Is there a bond in the 4fδu state of Be₂⁷⁺?

An electron in ℝ³ has H = −½Δ − 4/r_A − 4/r_B in atomic units, with A and B fixed R apart. In ξ = (r_A+r_B)/R and η = (r_B−r_A)/R, the level that becomes 4f in the united atom, 4fδu, has axial angular momentum m = 2, no node in ξ and one node in η. With its energy E(R), does W = E + 16/R have a well, or dip under its limit at infinite R?

Bounds are rounded outwards (lower ones down, upper ones up), with R²E rounded down and distances after "good to" up. The percentage and the limit on t come from the printed numbers, and are rounded down.

At large R, 4fδu becomes the antisymmetric pair of n = 3 parabolic states with n₁ = 0, n₂ = 0, at −8/9. There W ≈ −8/9 + 12/R + 9/R³ (uncertified), which repels at long range through the charges 4 and 3 of the fragments.

With E = −2p²/R², 2r_Ar_B(H−E) is the sum of X = −∂(ξ²−1)∂ + 4/(ξ²−1) + p²(ξ²−1) − 8Rξ on ξ > 1 and Y = −∂(1−η²)∂ + 4/(1−η²) + p²(1−η²) on |η| < 1. X's lowest eigenvalue α and Y's second β grow with p and cancel at the level, so 4fδu lies above a trial energy exactly when α + β > 0 there. On Laguerre and Legendre series, X and Y are diagonal plus a sum of squares. Dropping the squares beyond a cut gives exact floors under α and β, and zeroing the coefficients beyond it gives ceilings. At R = 34, cuts at N Laguerre and L Legendre terms of the right parity give:
N | L | W ≥ | W ≤ | above −8/9?
2 | 3 | −2.048 | −0.328 | undecided
2 | 4 | −1.501 | −0.439 | undecided
2 | 5 | −0.976 | −0.502 | undecided
2 | 6 | −0.629 | −0.527 | yes
2 | 7 | −0.546 | −0.534 | yes
2 | 8 | −0.537 | −0.535 | yes

By the virial theorem the product RE falls as R grows, with slope −⟨−½Δ⟩. So a floor under E at R keeps W ≥ −8/9 inwards as far as (RE + 16)/(−8/9). From R = 60:
E(60) ≥ −0.956, so RW ≥ 60×(−0.956) + 16 = −41.36, good to 47.
E(47) ≥ −0.974, so RW ≥ 47×(−0.974) + 16 = −29.778, good to 34.
E(34) ≥ −1.01, so RW ≥ 34×(−1.01) + 16 = −18.34, good to 21.
E(21) ≥ −1.08, so RW ≥ 21×(−1.08) + 16 = −6.68, good to 8.
E(8) ≥ −1.38, so RW ≥ 8×(−1.38) + 16 = 4.96, which isn't negative.
These 5 steps (30 ms) prove W ≥ −8/9 for all R ≤ 60. They exclude neither a well above −8/9 nor one beyond 60. The 12/R alone would allow steps of 12/(8/9) ≈ 13.5; the first is 13, and the shortest but the last 13.

As the lowest level of its symmetry, 4fδu also has a concave R²E, since in lengths scaled by R it is the minimum of expectation values that are linear in R. So its chords are floors, and 3 of them (with coefficients shown rounded) do the same work:
0 to 10: R²E from 0 to −128.35, so W ≥ 3.165/R ≥ 0.3165
10 to 30: R²E from −128.35 to −919.75, so W ≥ 267.35/R² − 23.57/R ≥ −0.5195
30 to 60: R²E from −919.75 to −3439.87, so W ≥ 1600.37/R² − 68.004/R ≥ −0.7225

At R = 34, E ≤ −1.0063 lies at least 0.117 under −8/9, which is at least 24.8% of the repulsion 16/34. Multiplying both charges by t and dividing R by t multiplies E by t² and the repulsion by t³, so 4fδu would dip under its limit for t < 0.248.